Cutting the anion of resorcinol into fragments: lower bounds in the Hubbard model

The neutral parent is C₆H₆O₂, with the SMILES Oc1cccc(O)c1. Its eight heavy atoms, numbered in that order, have one π orbital each, and the eight bonds are 1–2–…–7, 2–8 and 6–8. The Hamiltonian is H = −t Σ hᵢⱼ + Σ εᵢnᵢ + U Σ nᵢ↑nᵢ↓, where hᵢⱼ = Σσ (c†ᵢσ cⱼσ + h.c.) hops along a bond. Here t = 1 and U = 8, so energies are in units of t. The site energy εᵢ is −6 on oxygens 1 and 7, and 0 elsewhere.

We bound E₀, the lowest energy of this finite lattice model with 11 π electrons, using interacting pieces of at most six atoms.

Bounds are rounded outwards (lower ones down, upper ones up). Gaps and percentages come from the printed numbers.

From above, the best determinant found gives −2.755 and a Lanczos vector of spin 1/2 over 1568 determinants gives E₀ ≤ −3.641, with a hopping energy of −5.13. For a lower bound, put xᵢ = nᵢ − 1 and qᵢ = xᵢ²/2. Since Σxᵢ = 3, the on-site terms equal 8Σqᵢ − 6x₁ − 6x₇, and any multiple μ(Σxᵢ − 3) can be subtracted. If H is cut into pieces, E₀ is at least the sum of their lowest eigenvalues, each taken over all electron numbers N and spins S (Anderson's bound).

Start with the connected triples. Each term is shared equally among those of the 10 pieces that contain it. Here μ = 2.4, which leaves a constant of 7.2. Like pieces share a row.

piece | how many | N, S | energy ≥
−0.5h₁₂ − (1/3)h₂₃ + 4q₁ + 1.6q₂ + 2q₃ − 4.2x₁ − 0.48x₂ − 0.6x₃ | 2 | 4, 0 | −2.519
−0.5h₁₂ − (1/3)h₂₈ + 4q₁ + 1.6(q₂ + q₈) − 4.2x₁ − 0.48(x₂ + x₈) | 2 | 4, 0 | −2.538
−(1/3)h₂₃ − 0.5h₃₄ + 1.6q₂ + 2q₃ + (8/3)q₄ − 0.48x₂ − 0.6x₃ − 0.8x₄ | 2 | 3, 1/2 | −0.457
−(1/3)(h₂₃ + h₂₈) + 1.6(q₂ + q₈) + 2q₃ − 0.48(x₂ + x₈) − 0.6x₃ | 2 | 3, 1/2 | −0.346
−(1/3)(h₂₈ + h₆₈) + 1.6(q₂ + q₆ + q₈) − 0.48(x₂ + x₆ + x₈) | 1 | 3, 1/2 | −0.361
−0.5(h₃₄ + h₄₅) + 2(q₃ + q₅) + (8/3)q₄ − 0.6(x₃ + x₅) − 0.8x₄ | 1 | 3, 1/2 | −0.560

So E₀ ≥ 7.2 − 2×2.519 − 2×2.538 − 2×0.457 − 2×0.346 − 0.361 − 0.560 = −5.441. The pieces' ground states disagree: ⟨h₂₃⟩ is 0.65 in {2, 3, 4} but 1.19 in {1, 2, 3} (the symmetry-averaged trial state has 0.94), and ⟨q₂⟩ is 0.028 in {2, 3, 4} but 0.076 in {2, 3, 8} (the trial state has 0.107). Moving a little of a term to the piece where it contributes the higher energy raises the sum.

The next table tunes the shares, then adds a free-electron piece that spans the whole graph (its minimum is −Σ|one-electron levels|), and then lets overlapping pieces trade terms Sᵢ·Sⱼ, xᵢxⱼ and longer hops that cancel in the sum. Each entry has its own tuned μ. A piece that lies inside a larger one is dropped. A linking piece is a bond that those rings miss, with its neighbours if that makes at most six.

pieces | how many | atoms in each | equal | tuned | free piece | trades | gap/hopping energy | seconds
bonds | 8 | 2 | −6.147 | −5.610 | −5.534 | −5.534 | 37% | 0.5
stars (an atom and its neighbours) | 6 | 3–4 | −4.713 | −4.485 | −4.485 | −4.364 | 14% | 1.4
connected triples | 10 | 3 | −5.223 | −4.565 | −4.565 | −4.414 | 15% | 1.3
hexagons with linking pieces | 3 | 4–6 | −4.120 | −3.697 | −3.697 | −3.697 | 1.1% | 4.4
connected sets of four | 12 | 4 | −4.572 | −4.244 | −4.244 | −4.227 | 11% | 2.8
bonds with all their neighbours | 6 | 4–5 | −4.416 | −4.171 | −4.171 | −4.157 | 10% | 2.3

For the hexagons with linking pieces, the three steps remove 88%, 0% and 0% of the equal shares' gap.

Here is a whole certificate on the hexagons with linking pieces, with the shares from the column “tuned” rounded. Here μ = 3.23, which leaves a constant of 9.69. Copies are images under the symmetry (1↔7, 2↔6, 3↔5). A piece's slack is its mean in the symmetry-averaged trial state less its bound.

piece | copies | N, S | energy ≥ | slack
−h₁₂ + 8q₁ − 9.23x₁ − 0.19x₂ | 2 | 3, 1/2 | −5.422 | 0.009
−(h₂₃ + h₂₈ + h₃₄ + h₄₅ + h₅₆ + h₆₈) + 8(q₂ + q₃ + q₄ + q₅ + q₆ + q₈) − 3.04(x₂ + x₆) − 3.23(x₃ + x₄ + x₅ + x₈) | 1 | 8, 1 | −2.547 | 0.041

So E₀ ≥ 9.69 − 2×5.422 − 2.547 = −3.701. The slacks of all copies add up to 0.059, which is this certificate's gap up to rounding, and 69% of that lies in the piece on {2, 3, 4, 5, 6, 8}. The best entry in the table of all the cuts gives −3.697 ≤ E₀ ≤ −3.641.